Heat-bath dynamics of the antiferromagnetic Ising chain

Each site of an infinite chain has a spin + or −. A configuration's weight has a factor 1/2 for each pair of equal neighbours. At rate 1 each site is redrawn given all the others. Bound the generator's gap Δ in equilibrium.

All bounds are rounded outwards (lower ones down, upper ones up). The percentage after “at least” comes from the printed bounds, and is rounded down.

Minus the generator is H = Σhᵢ, with projectors hᵢ = 1 − (conditional average over site i). In each context, with a dot for that site, the odds of +:− are
1:4 in +·+
1:1 in +·− −·+
4:1 in −·−

Path coupling gives Δ ≥ κ if a one-site difference between two copies always heals faster, by κ, than it spreads. It spreads to a neighbour at the difference of that neighbour's two flip rates. The worst contexts, one for each net rate:
context | healing rate | spreading rates at offsets −1,1 | net
++·++ | 1 | 3/10, 3/10 | 2/5
So Δ ≥ 2/5.

H² is H plus anticommutators, and only nearby ones can be negative. They obey {hᵢ,hⱼ} ≥ −c(hᵢ + hⱼ), with c the largest canonical correlation below 1 between the two sites, given the rest. The leading cases, one for each nonzero value:
context | joint weights | c²
+··+ | [[1,4], [4,4]] | 12²/(5·8·5·8) = 9/100
So c ≤ 0.3: H² ≥ (1 − 2c)H gives Δ ≥ 2/5.

The transfer matrix on +, − is [[1,2], [2,1]]/2. From (2x + 1)(2x − 3) = 0 its top eigenvalue is 3/2, with eigenvector (1, 1). So P(++) = 1/6, P(+−) = 1/3, P(−+) = 1/3, P(−−) = 1/6.

Upper bounds. A test function Σₓe^(ikx)uₓ gives Δ ≤ f/S, its Dirichlet form over its variance, per site. Below, [w] is 1 where the string w occurs and 0 elsewhere. For u = spin at k = π, f sums probability × rate × |change|² over one direction of each move that contributes: +(−→+)+ 2/9 × 1/5 × 4; +(−→+)− 1/9 × 1/2 × 4; −(−→+)+ 1/9 × 1/2 × 4; −(−→+)− 1/18 × 4/5 × 4. S is the Fourier sum of the covariances at all distances. The best few distinct bounds from each length of string, with k the best multiple of π/2 or π/3 for each u:
u | mean | covariance at distance 0, 1, … | k | S | f | Δ ≤
spin | 0 | 1, −1/3, 1/9 | π | 2 | 4/5 | 2/5
[++] | 1/6 | 5/36, 1/36, −1/108 | 2π/3 | 8/63 | 7/45 | 49/40
[+−] | 1/3 | 2/9, −1/9, 1/27 | π | 5/9 | 14/45 | 14/25
[++−] | 1/9 | 8/81, −1/81, −1/81 | 2π/3 | 25/189 | 149/810 | 1.40
[+−+] | 2/9 | 14/81, −4/81, 4/81 | π | 34/81 | 88/405 | 44/85
[+−+−] | 4/27 | 92/729, −16/729, 32/729, −16/729 | π | 236/729 | 812/3645 | 203/295
Optimizing u on 2, 3, 4, 7, 9 sites (2, 4, 8, 64, 256 parameters, 0.6 s) gives Δ ≤ 2/5, 2/5, 2/5, 2/5, 2/5 at k = π.

Lower bounds. Let εₘ be the least nonzero level of m consecutive terms with the worst fixed boundary. Terms more than 1 apart commute, so their products are ≥ 0, and ‖h‖ ≤ 1. Squaring the block and adding its translates, as Knabe did, then gives Δ ≥ (mεₘ − 1)/(m − 1). A semidefinite program also finds a γ for which H² − γH splits into positive m-term pieces and positive distant products, so Δ ≥ γ.
m | largest matrix | εₘ ≥ | that boundary | Knabe | unknowns in the program | γ | seconds
2 | 4 | 7/10 | +…+ | 2/5 | 4 | 0.400000 | 0.02
3 | 8 | 0.5757 | +…+ | 0.363 | – | not run | <0.01
4 | 16 | 0.5145 | +…+ | 0.352 | – | not run | <0.01
5 | 32 | 0.4803 | +…+ | 0.350 | – | not run | <0.01
6 | 64 | 0.4594 | +…+ | 0.351 | – | not run | 0.01
7 | 128 | 0.4456 | +…+ | 0.3532 | – | not run | 0.04
8 | 256 | 0.4361 | +…+ | 0.355 | – | not run | 0.2

So Δ = 2/5 exactly. The level ε₈ exceeds Δ by at least 9.0%.